BC⁹⁺ at a bond length of 0.2: a lower bound from the local energy of a Jastrow function, built term by term from a shortlist

Two electrons move around these fixed nuclei, with positions (x, y, z) in bohr:
  1: charge 6 at (0, 0, −0.073)
  2: charge 5 at (0, 0, 0.127)
E is the ground-state energy. In atomic units, without the constant repulsion between the nuclei, H = −∇²/2 + V, where ∇ acts on the coordinates of both electrons, u is the distance between them, and V is 1/u plus the sum over electrons and nuclei of −(charge)/(distance). Write Δ for ∇².
A variational calculation with many Gaussians gives −80.713, a little above E (computed). The task is to prove a lower bound without a basis set.

Terms that are alike share a coefficient, and are written as sums:
  Σ is over all the nuclei
  Σ_A is over nucleus 1
  Σ_B is over nucleus 2
  Σ_K is over the pair (1, 2), 0.20 apart
Inside a sum, a is an electron's distance from the first nucleus and b from the second. So |∇a| = 1 and Δa = 2/a, and c = ∇a·∇b is the cosine of the angle between the directions to the two nuclei. Also r² = x² + y² + z². A term for one electron stands for its sum over both.
Terms for both electrons depend on u and, inside a sum, on the electrons' distances a₁ and a₂ from the nucleus, on Hylleraas's coordinates s = a₁ + a₂ and t = a₁ − a₂, and on the scalar product h of their positions measured from it. In those terms p = a₁a₂, and c is instead h/p, the cosine of the angle between the electrons. Then
  |∇s|² = 2, |∇t|² = 2, |∇u|² = 2, |∇h|² = (s² + t²)/2, ∇s·∇t = 0, ∇s·∇u = s(1 − c)/u, ∇s·∇h = sc, ∇t·∇u = t(1 + c)/u, ∇t·∇h = −tc, ∇u·∇h = −u, Δs = 2s/p, Δt = −2t/p, Δu = 4/u, Δh = 0.
They may also use g = Σ(1/(0.02 + a²)), with a subscript for the electron.

The local energy of φ = exp(−S) is
  W = Hφ/φ = V + ΔS/2 − |∇S|²/2.
For any state ψ, integration by parts gives ⟨ψ|H − W|ψ⟩ = ∫|∇ψ − ψ∇φ/φ|²/2 ≥ 0, so E ≥ inf W (Barta's inequality). Here S must be finite inside the region. It may have cusps, but no kink across a surface, which would add a delta function to W. W is concave in the coefficients of S, so optimizing them is a convex problem with one constraint for each configuration, and only a few constraints are active. Adding a multiple of f to S changes W at the rate Δf/2 − ∇S·∇f. It can raise the best bound by at most its coefficient times the sum of these rates, weighted by the active constraints' Lagrange multipliers. Limits are for ε → 0⁺. Where W diverges, the constraint is that its leading coefficient is not negative, and the rates are those of that coefficient. The rates use the printed coefficients. Multipliers and optimized values are only computed. The multipliers add up to 1, apart from those where W diverges, and negligible ones are left out. “Proved” means that W ≥ the bound was verified for all configurations by interval arithmetic on boxes, with 1/r as a coordinate far away, and with each pole bounded through its coefficient. In six dimensions that is costly, so only the last S is proved. To keep it affordable, the optimization holds the coefficient of each pole at a nucleus above 0.072, and that of 1/u above 0.15. The proved bound is rounded down, and the gaps and the final percentage come from the printed energies.

Start with S = α Σ_A(a) + β Σ_B(a), a product of orbitals on all the nuclei. W's poles at the nuclei must not be negative, so α ≥ 6 and β ≥ 5. But far away all the ∇a are parallel, so |∇S|² tends to at least 242, and the best bound is only −121. S needs each cusp only near its own nucleus.

The first new term comes from a scan of logarithms and reciprocals of sums over the nuclei, with constants sized from the charges and the variational calculation. Every candidate in turn is added, with all the coefficients roughly optimized, and one is picked by how much of the gap to the computed E it closes, with a penalty for its length. The other candidates shown are sampled afterwards, favouring those that gain, but leaving out any that beat it or nearly tie.

Round 1. About 60 candidates are tried for a term γf, including these:
  f = ln(1.5 Σ_A(exp(−12a)) + Σ_B(exp(−12a))).
  f = ln(Σ(exp(−3a))), for which, with m for the sum, ∇m = Σ((−3 exp(−3a))∇a), Δm = Σ((9 − 6/a) exp(−3a)) and Δf = Δm/m − |∇m|²/m².
  f = ln(Σ(1/(1 + a)⁴)), for which, with m for the sum, ∇m = Σ((−4/(1 + a)⁵)∇a), Δm = Σ(20/(1 + a)⁶ − 8/(a(1 + a)⁵)) and Δf = Δm/m − |∇m|²/m².
  f = ln(Σ(1/(0.3 + a)⁴)), for which, with m for the sum, ∇m = Σ((−4/(0.3 + a)⁵)∇a), Δm = Σ(20/(0.3 + a)⁶ − 8/(a(0.3 + a)⁵)) and Δf = Δm/m − |∇m|²/m².
With all the coefficients optimized again:
  f | best γ | bound
  ln(1.5 Σ_A(exp(−12a)) + Σ_B(exp(−12a))) | −0.26 | −86.6
  ln(Σ(exp(−3a))) | −3.4 | −84.4
  ln(Σ(1/(1 + a)⁴)) | −2.2 | −89.6
  ln(Σ(1/(0.3 + a)⁴)) | −0.40 | −93.2
Keep ln(Σ(exp(−3a))), so that S = α Σ_A(a) + β Σ_B(a) + γ ln(Σ(exp(−3a))).
Refined further, the optimum has γ ≈ −3.36, β ≈ −1.33 and α ≈ −0.296, and before rounding gives inf W ≈ −84.4 (computed), which leaves a gap of 3.7 to the computed E.
At the optimum, the active constraints are:
  (1) electron 1 at (0.1, 0, −0.074), 0.10 from nucleus 1; electron 2 at (−0.096, 0, 0.175), 0.11 from nucleus 2; u ≈ 0.32: multiplier 0.65
  (2) electron 1 at (−0.14, 0, −0.03), 0.15 from nucleus 1; electron 2 at (0.14, 0, −0.03), 0.15 from nucleus 1; u ≈ 0.28: multiplier 0.35

Later terms often gain nothing until others are there, so a larger search, which is not shown, first makes a shortlist. From about 240 simple terms, sized in the same way, it adds many to S, picking each to reduce the mean square of W's shortfall below a goal near the computed E. It then drops the least useful of them until eight are left, and repeats the adding and dropping twice more.
The later rounds go back to the S of round 1, and only decide in what order to add these terms, and when to stop. Each optimizes roughly with every unused one, then fully with the three that look best, and keeps the best of those. Their pairs are tried too, and the best pair is kept instead if it does clearly better and none of the three gains much alone. Only then are the pairs shown, without near-ties. A few other terms are drawn at random for comparison. They are never kept, and are left out if they nearly tie with the best of the three, or beat it.

Round 2. The shortlist has eight candidates for a term δf, and these look best:
  f = Σ_B(1/(0.05 + a²)), Δf = Σ_B(8a²/(0.05 + a²)³ − 6/(0.05 + a²)²).
  f = ln(0.2 + u), Δf = 4/(u(0.2 + u)) − 2/(0.2 + u)².
  f = 1/(0.05 + r²), Δf = 8r²/(0.05 + r²)³ − 6/(0.05 + r²)².
Others, for comparison:
  f = Σ(u²/(1 + s)²), Δf = Σ(12/(1 + s)² − 8s(1 − c)/(1 + s)³ − 4su²/(p(1 + s)³) + 12u²/(1 + s)⁴).
  f = (g₁ + g₂)/(0.2 + u).
  f = Σ_A(a²/(0.05 + a)), Δf = Σ_A(6/(0.05 + a) − 6a/(0.05 + a)² + 2a²/(0.05 + a)³).
With all the coefficients optimized again:
  f | rates at (1), (2) | weighted sum | best δ | bound
  Σ_B(1/(0.05 + a²)) | −28, 260 | 73 | 0.0050 | −84.1
  ln(0.2 + u) | −19, −19 | −19 | −0.085 | −83.1
  1/(0.05 + r²) | 150, 87 | 130 | 0.0027 | −84.1
  Σ(u²/(1 + s)²) | −4.7, −3.4 | −4.2 | −0.21 | −83.8
  (g₁ + g₂)/(0.2 + u) | 7100, 10000 | 8100 | 0.00013 | −83.4
  Σ_A(a²/(0.05 + a)) | 0.20, 1.1 | 0.52 | 0.17 | −84.3
Keep ln(0.2 + u), so that S = α Σ_A(a) + β Σ_B(a) + γ ln(Σ(exp(−3a))) + δ ln(0.2 + u).
Refined further, the optimum has δ ≈ −0.085, γ ≈ −3.39, β ≈ −1.34 and α ≈ −0.295, and before rounding gives inf W ≈ −83.11 (computed), which leaves a gap of 2.4.
At the optimum, the active constraints are:
  (1) electron 1 at (0.098, 0, −0.063), 0.099 from nucleus 1; electron 2 at (0.125, 0, 0.17), 0.13 from nucleus 2; u ≈ 0.23: multiplier 1
  (2) electron 1 at (0.13, 0, −0.11), 0.14 from nucleus 1; electron 2 at (0.13 + 0.9ε, −0.4ε, −0.11), 0.14 from nucleus 1; u → 0: εW → 10.2δ + 1.02 (to three digits), multiplier 0.023

Round 3. The shortlist has seven candidates for a term ηf, and these look best:
  f = Σ_B(√(0.05 + a²)), Δf = Σ_B(3/√(0.05 + a²) − a²/((0.05 + a²)√(0.05 + a²))).
  f = Σ_K(ln(0.02 + ab)), Δf = Σ_K(2a/(b(0.02 + ab)) + 2b/(a(0.02 + ab)) + 2c/(0.02 + ab) − a²/(0.02 + ab)² − b²/(0.02 + ab)² − 2abc/(0.02 + ab)²).
  f = z/√(0.02 + r²), Δf = 3r²z/((0.02 + r²)²√(0.02 + r²)) − 5z/((0.02 + r²)√(0.02 + r²)).
Another, for comparison:
  f = ln(0.05 + r²), Δf = 6/(0.05 + r²) − 4r²/(0.05 + r²)².
With all the coefficients optimized again:
  f | rates at (1), (2) | weighted sum | best η | bound
  Σ_B(√(0.05 + a²)) | 2.3, 0 | 2.3 | 0.23 | −82.63
  Σ_K(ln(0.02 + ab)) | −12, 0 | −12 | −0.029 | −82.77
  z/√(0.02 + r²) | 3.7, 0 | 3.7 | 0.051 | −82.95
  ln(0.05 + r²) | 3.9, 0 | 3.9 | 0.11 | −82.73
Keep Σ_B(√(0.05 + a²)), so that S = α Σ_A(a) + β Σ_B(a) + γ ln(Σ(exp(−3a))) + δ ln(0.2 + u) + η Σ_B(√(0.05 + a²)).
Refined further, the optimum has η ≈ 0.233, δ ≈ −0.0816, γ ≈ −3.42, β ≈ −1.56 and α ≈ −0.358, and before rounding gives inf W ≈ −82.63 (computed), which leaves a gap of 1.9.
At the optimum, the active constraints are:
  (1) electron 1 at (0.09, 0, −0.06), 0.091 from nucleus 1; electron 2 at (0.31, 0, 0.04), 0.32 from nucleus 2; u ≈ 0.24: multiplier 0.49
  (2) electron 1 at (0.086, 0, 0.157), 0.091 from nucleus 2; electron 2 at (0.101, 0, −0.068), 0.10 from nucleus 1; u ≈ 0.23: multiplier 0.27
  (3) electron 1 at (−0.15, 0, −0.04), 0.15 from nucleus 1; electron 2 at (0.15, 0, −0.04), 0.15 from nucleus 1; u ≈ 0.30: multiplier 0.24
  (4) electron 1 at (ε, 0, 0.127), on nucleus 2; electron 2 at (0.33, 0, −0.03), 0.33 from nucleus 1; u ≈ 0.37: εW → β − 1.94γ − 5 (to three digits), multiplier 1.6

Round 4. The shortlist has six candidates for a term ζf, and these look best:
  f = z/√(0.02 + r²).
  f = Σ_B(1/(0.05 + a²)).
  f = Σ_A(t²u/(0.2 + s)²), Δf = Σ_A(4t²(2 + c)/(u(0.2 + s)²) + 4u/(0.2 + s)² − 4t²u/(p(0.2 + s)²) + 4st²(c − 1)/(u(0.2 + s)³) − 4st²u/(p(0.2 + s)³) + 12t²u/(0.2 + s)⁴).
Another, for comparison:
  f = Σ_K(ln(0.005 + ab)), Δf = Σ_K(2a/(b(0.005 + ab)) + 2b/(a(0.005 + ab)) + 2c/(0.005 + ab) − a²/(0.005 + ab)² − b²/(0.005 + ab)² − 2abc/(0.005 + ab)²).
With all the coefficients optimized again:
  f | rates at (1), (2), (3), (4) | weighted sum | best ζ | bound
  z/√(0.02 + r²) | 22, −3.6, 17, 0 | 14 | 0.051 | −82.14
  Σ_B(1/(0.05 + a²)) | 280, −220, 310, 0 | 150 | 0.00060 | −82.59
  Σ_A(t²u/(0.2 + s)²) | 2.6, 1.4, 2.3, 0 | 2.2 | 0.042 | −82.54
  Σ_K(ln(0.005 + ab)) | −39, −28, −56, 40 | 24 | no gain (meaning under about 1% of what is left to gain)
Keep z/√(0.02 + r²), so that S = α Σ_A(a) + β Σ_B(a) + γ ln(Σ(exp(−3a))) + δ ln(0.2 + u) + η Σ_B(√(0.05 + a²)) + ζz/√(0.02 + r²).
Refined further, the optimum has ζ ≈ 0.0512, η ≈ 0.428, δ ≈ −0.0737, γ ≈ −3.38, β ≈ −1.45 and α ≈ −0.477, and before rounding gives inf W ≈ −82.14 (computed), which leaves a gap of 1.4.
At the optimum, the active constraints are:
  (1) electron 1 at (0.09, 0, −0.03), 0.10 from nucleus 1; electron 2 at (0.44, 0, 0.06), 0.45 from nucleus 2; u ≈ 0.36: multiplier 0.57
  (2) electron 1 at (0.066, 0, 0.148), 0.069 from nucleus 2; electron 2 at (0.13, 0, −0.066), 0.13 from nucleus 1; u ≈ 0.22: multiplier 0.35
  (3) electron 1 at (0.16, 0, 0.01), 0.18 from nucleus 1; electron 2 at (−0.16, 0, 0.01), 0.18 from nucleus 1; u ≈ 0.32: multiplier 0.08
  (4) electron 1 at (ε, 0, −0.073), on nucleus 1; electron 2 at (0.25, 0, −0.45), 0.45 from nucleus 1; u ≈ 0.45: εW → α − 1.94γ − 6 (to three digits), multiplier 1.5

Round 5. The shortlist has five candidates for a term κf, and these look best:
  f = Σ_K(ln(0.02 + ab)).
  f = Σ_B(1/(0.05 + a²)).
  f = Σ_A(t²/(1 + s)), Δf = Σ_A(4/(1 + s) − 4t²/(p(1 + s)) − 2st²/(p(1 + s)²) + 4t²/(1 + s)³).
Others, for comparison:
  f = Σ_B(ln(0.2 + s + u)), Δf = Σ_B(4/(u(0.2 + s + u)) + 2s/(p(0.2 + s + u)) − 4/(0.2 + s + u)² − 2s(1 − c)/(u(0.2 + s + u)²)).
  f = Σ_B(t²/(0.5 + u)), Δf = Σ_B(4/(0.5 + u) − 4t²/(p(0.5 + u)) − 4t²(2 + c)/(u(0.5 + u)²) + 4t²/(0.5 + u)³).
With all the coefficients optimized again:
  f | rates at (1), (2), (3), (4) | weighted sum | best κ | bound
  Σ_K(ln(0.02 + ab)) | −15, 21, −27, 10 | 12 | 0.024 | −82.01
  Σ_B(1/(0.05 + a²)) | 95, −410, 250, 0 | −69 | −0.00049 | −82.11
  Σ_A(t²/(1 + s)) | −3.3, 1.1, 1.5, −0.72 | −2.5 | −0.084 | −82.09
  Σ_B(ln(0.2 + s + u)) | −1.96, 6.04, −14.2, 0 | −0.14 | no gain
  Σ_B(t²/(0.5 + u)) | −3.4, −1.8, 2.4, 0 | −2.4 | −0.055 | −82.06
Some pairs, as κf + νg:
  f | g | best κ, ν | bound
  Σ_K(ln(0.02 + ab)) | Σ_B(1/(0.05 + a²)) | 0.032, −0.0013 | −81.90
  Σ_A(t²/(1 + s)) | Σ_B(1/(0.05 + a²)) | −0.073, −0.00026 | −82.08
  Σ_K(ln(0.02 + ab)) | Σ_A(t²/(1 + s)) | 0.024, −0.050 | −81.99
Keep Σ_K(ln(0.02 + ab)) and Σ_B(1/(0.05 + a²)), so that S = α Σ_A(a) + β Σ_B(a) + γ ln(Σ(exp(−3a))) + δ ln(0.2 + u) + η Σ_B(√(0.05 + a²)) + ζz/√(0.02 + r²) + κ Σ_K(ln(0.02 + ab)) + ν Σ_B(1/(0.05 + a²)).
Refined further, the optimum has ν ≈ −0.00129, κ ≈ 0.0325, ζ ≈ 0.0767, η ≈ 0.753, δ ≈ −0.085, γ ≈ −3.16, β ≈ −1.36 and α ≈ −0.355, and before rounding gives inf W ≈ −81.9 (computed), which leaves a gap of 1.2.
At the optimum, the active constraints are:
  (1) electron 1 at (0.066, 0, 0.126), 0.066 from nucleus 2; electron 2 at (0.206, 0, −0.114), 0.21 from nucleus 1; u ≈ 0.28: multiplier 0.36
  (2) electron 1 at (−0.2, 0, −0.02), 0.21 from nucleus 1; electron 2 at (0.2, 0, −0.02), 0.21 from nucleus 1; u ≈ 0.40: multiplier 0.3
  (3) electron 1 at (0.085, 0, −0.058), 0.086 from nucleus 1; electron 2 at (0.326, 0, 0.042), 0.34 from nucleus 2; u ≈ 0.26: multiplier 0.2
  (4) electron 1 at (0.025, 0, −0.046), 0.037 from nucleus 1; electron 2 at (0.198, 0, 0.17), 0.20 from nucleus 2; u ≈ 0.28: multiplier 0.14
  (5) electron 1 at (0.17, 0, −0.06), 0.17 from nucleus 1; electron 2 at (0.17 + 0.4ε, −0.5ε, 0.8ε − 0.06), 0.17 from nucleus 1; u → 0: εW → 9.76δ + 0.976 (to three digits), multiplier 0.48

Round 6. The shortlist has three candidates for a term τf:
  f = 1/(0.05 + r²).
  f = Σ_A(t²/(1 + s)).
  f = Σ_A(t²u/(0.2 + s)²).
Another, for comparison:
  f = u, Δf = 4/u.
With all the coefficients optimized again:
  f | rates at (1), (2), (3), (4), (5) | weighted sum | best τ | bound
  1/(0.05 + r²) | 210, 450, −60, −740, 0 | 95 | 0.00036 | −81.880
  Σ_A(t²/(1 + s)) | 1.4, 1.4, −2.2, −10, 0 | −0.92 | −0.040 | −81.881
  Σ_A(t²u/(0.2 + s)²) | 1.45, 2.12, 2.11, −10.6, 0 | 0.096 | no gain
  u | 0.917, −10.1, 5.83, 3.95, 1.95 | −0.045 | no gain
Some pairs, as τf + ξg:
  f | g | best τ, ξ | bound
  1/(0.05 + r²) | Σ_A(t²u/(0.2 + s)²) | 0.00042, −0.022 | −81.88
  Σ_A(t²/(1 + s)) | Σ_A(t²u/(0.2 + s)²) | −0.086, 0.040 | −81.85
  1/(0.05 + r²) | Σ_A(t²/(1 + s)) | 0.0018, −0.20 | −81.70
Keep 1/(0.05 + r²) and Σ_A(t²/(1 + s)), so that S = α Σ_A(a) + β Σ_B(a) + γ ln(Σ(exp(−3a))) + δ ln(0.2 + u) + η Σ_B(√(0.05 + a²)) + ζz/√(0.02 + r²) + κ Σ_K(ln(0.02 + ab)) + ν Σ_B(1/(0.05 + a²)) + τ/(0.05 + r²) + ξ Σ_A(t²/(1 + s)).
Refined further, the optimum has ξ ≈ −0.198, τ ≈ 0.00183, ν ≈ −0.00194, κ ≈ 0.0364, ζ ≈ 0.0784, η ≈ 0.762, δ ≈ −0.0842, γ ≈ −3.01, β ≈ −1.12 and α ≈ −0.121, and before rounding gives inf W ≈ −81.7 (computed), which leaves a gap of 0.99.
At the optimum, the active constraints with the largest multipliers, apart from those where W diverges, are:
  (1) electron 1 at (0.069, 0, 0.066), 0.092 from nucleus 2; electron 2 at (0.155, 0, −0.174), 0.19 from nucleus 1; u ≈ 0.25: multiplier 0.388
  (2) electron 1 at (0.096, 0, −0.054), 0.098 from nucleus 1; electron 2 at (0.22, 0, 0.185), 0.23 from nucleus 2; u ≈ 0.27: multiplier 0.29
  (3) electron 1 at (0.13, 0, −0.09), 0.13 from nucleus 1; electron 2 at (0.15, 0, 0.25), 0.19 from nucleus 2; u ≈ 0.34: multiplier 0.16
  (4) electron 1 at (0.083, 0, −0.063), 0.084 from nucleus 1; electron 2 at (0.303, 0, −0.024), 0.31 from nucleus 1; u ≈ 0.22: multiplier 0.09

Round 7. The shortlist has one candidate for a term θf:
  f = Σ_A(t²u/(0.2 + s)²).
Another, for comparison:
  f = Σ_A(1/(0.3 + s)), Δf = Σ_A(4/(0.3 + s)³ − 2s/(p(0.3 + s)²)).
With all the coefficients optimized again:
  f | best θ | bound
  Σ_A(t²u/(0.2 + s)²) | 0.10 | −81.60
  Σ_A(1/(0.3 + s)) | −0.0088 | −81.67
Keep Σ_A(t²u/(0.2 + s)²), so that S = α Σ_A(a) + β Σ_B(a) + γ ln(Σ(exp(−3a))) + δ ln(0.2 + u) + η Σ_B(√(0.05 + a²)) + ζz/√(0.02 + r²) + κ Σ_K(ln(0.02 + ab)) + ν Σ_B(1/(0.05 + a²)) + τ/(0.05 + r²) + ξ Σ_A(t²/(1 + s)) + θ Σ_A(t²u/(0.2 + s)²).
Refined further, the optimum has θ ≈ 0.103, ξ ≈ −0.286, τ ≈ 0.00212, ν ≈ −0.00144, κ ≈ 0.0246, ζ ≈ 0.0628, η ≈ 0.634, δ ≈ −0.085, γ ≈ −3.06, β ≈ −1.1 and α ≈ −0.104, and before rounding gives inf W ≈ −81.6 (computed), which leaves a gap of 0.89.

With the coefficients rounded one at a time, optimizing the rest again, and with room left for the interval arithmetic,
  S = −0.08 Σ_A(a) − 1.075 Σ_B(a) − 3.04 ln(Σ(exp(−3a))) − 0.085 ln(0.2 + u) + 0.64 Σ_B(√(0.05 + a²)) + 0.063z/√(0.02 + r²) + 0.026 Σ_K(ln(0.02 + ab)) − 0.0015 Σ_B(1/(0.05 + a²)) + 0.0023/(0.05 + r²) − 0.3 Σ_A(t²/(1 + s)) + 0.1 Σ_A(t²u/(0.2 + s)²)
is proved to give E ≥ −81.67. Without the electrons' repulsion the energy would be −85.36 (computed), so the bound recovers about 79% of what the repulsion adds.